Spin-3/2 Ising model on the rectangular lattice, with J₁, J₂, h and D

The infinite rectangular lattice consists of the integer points (x, y), with metric R² = x² + 2y². Each site has a doubled spin S = ±1 or ±3, and H = Σ J SᵢSⱼ + Σ D Sᵢ² − Σ h Sᵢ, counting each pair once, with couplings labelled by symmetry class.

class | R² | example | pairs per site
1 | 1 | (0,0) to (1,0) | 1
2 | 2 | (0,0) to (0,1) | 1

Bound the ground-state energy per site, E₀, for (J₁, J₂, h, D) = (6, −3, 32, 4), (10, 7, 102, 1), (−4, 1, 3, 1), (4, 1, 2, 2) and (−4, −1, 1, 2).

With spatial averages M = ⟨S⟩, Q = ⟨S²⟩ and C = ⟨SᵢSⱼ⟩, the energy per site is E = J₁C₁ + J₂C₂ − hM + DQ. An inequality that holds in every state of a small cluster can be averaged over all the cluster's symmetry images. That makes it a linear constraint on these moments in any configuration, periodic or not. Below, a, b, c, … are the values on a cluster's sites, in order, and brackets give the classes of their pairs. Each step adds a constraint that the last optimum violates, and minimizes E again. The steps were picked from a wider search, with the final certificate known.

For (6, −3, 32, 4), E = −32M + 4Q + 6C₁ − 3C₂. Term by term, E ≥ −173 at the moments (M, Q, C₁, C₂) = (3, 1, −9, 9).
On the site a (0,0), ⟨(a−2)²⟩ = 4 − 4M + Q ≥ 1, as the sum is odd, so L₁ = 3 − 4M + Q ≥ 0. It was −8 at the last optimum; now linear programming gives E ≥ −141 at (3, 9, −9, 9).
On (0,0), (1,0) [in class 1], (a+b−3)² ≥ 1 gives L₂ = 4 − 6M + Q + C₁ ≥ 0. It was −14; now E ≥ −199/3 at (2/3, 9, −9, 9).
On the sites of L₂, (a+b−1)² ≥ 1 gives L₃ = −2M + Q + C₁ ≥ 0. It was −4/3; now E ≥ −65 at (1, 9, −7, 9).
On the sites of L₂, −3a − 3b + ab ≥ −9 in all 4² states, so L₄ = 9 − 6M + C₁ ≥ 0. It was −4; now E ≥ −57 at (1, 5, −3, 9).
On (0,0), (0,1) [in class 2], (a−b+1)² ≥ 1 gives L₅ = Q − C₂ ≥ 0. It was −4; now E ≥ −45 at (1, 5, −3, 5).
The certificate is E + 45 = L₃ + 5L₄ + 3L₅, in which no term is negative. From above, a search of periodic cells suggests S = −3 where x ≡ 0 mod 2; otherwise S = +3 (2-site cell). Per cell SᵢSⱼ sums to −18 over 2 and 18 over 2 pairs, and the moments are (0, 9, −9, 9), so E₀ = −45.
Relative to the ordering energy (a uniformly random configuration’s energy minus this one’s), 20 + 45 = 65, the gap went 197%, 148%, 33%, 31%, 18%, 0, and dropping one constraint reopens it to 6.2% (L₃), 31% (L₄) or 18% (L₅). The simpler choice of S = +3 everywhere has moments (3, 9, 9, 9), so the certificate's nonzero term is L₃ = 12, and it lies 12 above the lower bound.

For (10, 7, 102, 1), E = −102M + Q + 10C₁ + 7C₂. With L₁ to L₅, E ≥ −270 at (3, 9, 9, −9).
On the sites of L₅, (a+b−3)² ≥ 1 gives L₆ = 4 − 6M + Q + C₂ ≥ 0. It was −14; now E ≥ −172 at (3, 9, 9, 5).
On the sites of L₅, −3a − 3b + ab ≥ −9 in all 4² states, so L₇ = 9 − 6M + C₂ ≥ 0. It was −4; now E ≥ −148 at (2, 5, 3, 3).
The certificate is E + 148 = L₂ + 9L₄ + 7L₇. Take S = +3 where x + y ≡ 0 mod 2; otherwise S = −1 (2-site cell). Per cell SᵢSⱼ sums to −6 over 2 and −6 over 2 pairs, and the moments are (1, 5, −3, −3), so E₀ = −148.
Relative to the ordering energy, 5 + 148 = 153, the gap went 80%, 16%, 0, and dropping one constraint reopens it to 24% (L₄) or 16% (L₇). Dropping just L₂ costs nothing. In this structure (0,1) and its periodic copies can each change at no cost, and no two share a term, so the residual entropy is at least (1/2) ln 2 per site.

For (−4, 1, 3, 1), E = −3M + Q − 4C₁ + C₂. With L₁ to L₇, E ≥ −42 at (−2/3, 1, 9, −9).
On the sites of L₅, (a+b−1)² ≥ 1 gives L₈ = −2M + Q + C₂ ≥ 0. It was −20/3; now E ≥ −37 at (1, 1, 9, 1).
On the sites of L₂, (a−b+1)² ≥ 1 gives L₉ = Q − C₁ ≥ 0. It was −8; now E ≥ −36 at (0, 9, 9, −9).
The certificate is E + 36 = (1/2)L₇ + L₉ + 3(9 − C₁) + (1/2)(9 + C₂). Take S = −3 where y ≡ 0 mod 2; otherwise S = +3 (2-site cell). Per cell SᵢSⱼ sums to 18 over 2 and −18 over 2 pairs, which matches the optimum, so E₀ = −36.
Relative to the ordering energy, 5 + 36 = 41, the gap went 15%, 2.4%, 0, and dropping one constraint reopens it to 2.4% (L₇) or 2.4% (L₉). For general couplings the multipliers are h/6 on L₇, D on L₉, −J₁ − D on (9 − C₁) and (6J₂ − h)/6 on (9 + C₂). Varying h alone, the proof holds for 0 ≤ h ≤ 6. Above 6 the structure is beaten by S = +3 everywhere, with moments (3, 9, 9, 9).

For (4, 1, 2, 2), E = −2M + 2Q + 4C₁ + C₂. With L₁ to L₉, E ≥ −33 at (−3, 3, −9, −9).
On the sites of L₅, (a+b+1)² ≥ 1 gives L₁₀ = 2M + Q + C₂ ≥ 0. It was −12; now E ≥ −27 at (0, 9, −9, −9).
The certificate is E + 27 = (3/2)L₃ + (1/2)L₁₀ + (5/2)(9 + C₁) + (1/2)(9 + C₂). Take S = −3 where x + y ≡ 0 mod 2; otherwise S = +3 (2-site cell). Per cell SᵢSⱼ sums to −18 over 2 and −18 over 2 pairs, which matches the optimum, so E₀ = −27.
Relative to the ordering energy, 10 + 27 = 37, the gap went 16%, 0, and dropping one constraint reopens it to 14% (L₃) or 16% (L₁₀). As M = −(1/4)L₃ + (1/4)L₁₀ + (1/4)(9 + C₁) − (1/4)(9 + C₂), any configuration within ε of E₀ has −(1/2)ε ≤ M ≤ (1/2)ε.

For (−4, −1, 1, 2), E = −M + 2Q − 4C₁ − C₂. With L₁ to L₁₀, E ≥ −30 at (3, 9, 9, 9).
The certificate is E + 30 = L₅ + L₉ + (3 − M) + 3(9 − C₁). Take S = +3 everywhere. Per cell SᵢSⱼ sums to 9 over 1 and 9 over 1 pairs, which matches the optimum, so E₀ = −30.
Relative to the ordering energy, 10 + 30 = 40, dropping one constraint reopens the gap to 15% (L₉). Dropping just L₅ costs nothing. For general couplings the multipliers are −J₂ on L₅, J₂ + D on L₉, h on (3 − M) and −J₁ − J₂ − D on (9 − C₁). Varying J₂ alone, the proof holds for −2 ≤ J₂ ≤ 0.

The searches whose results were kept took 0.2 s.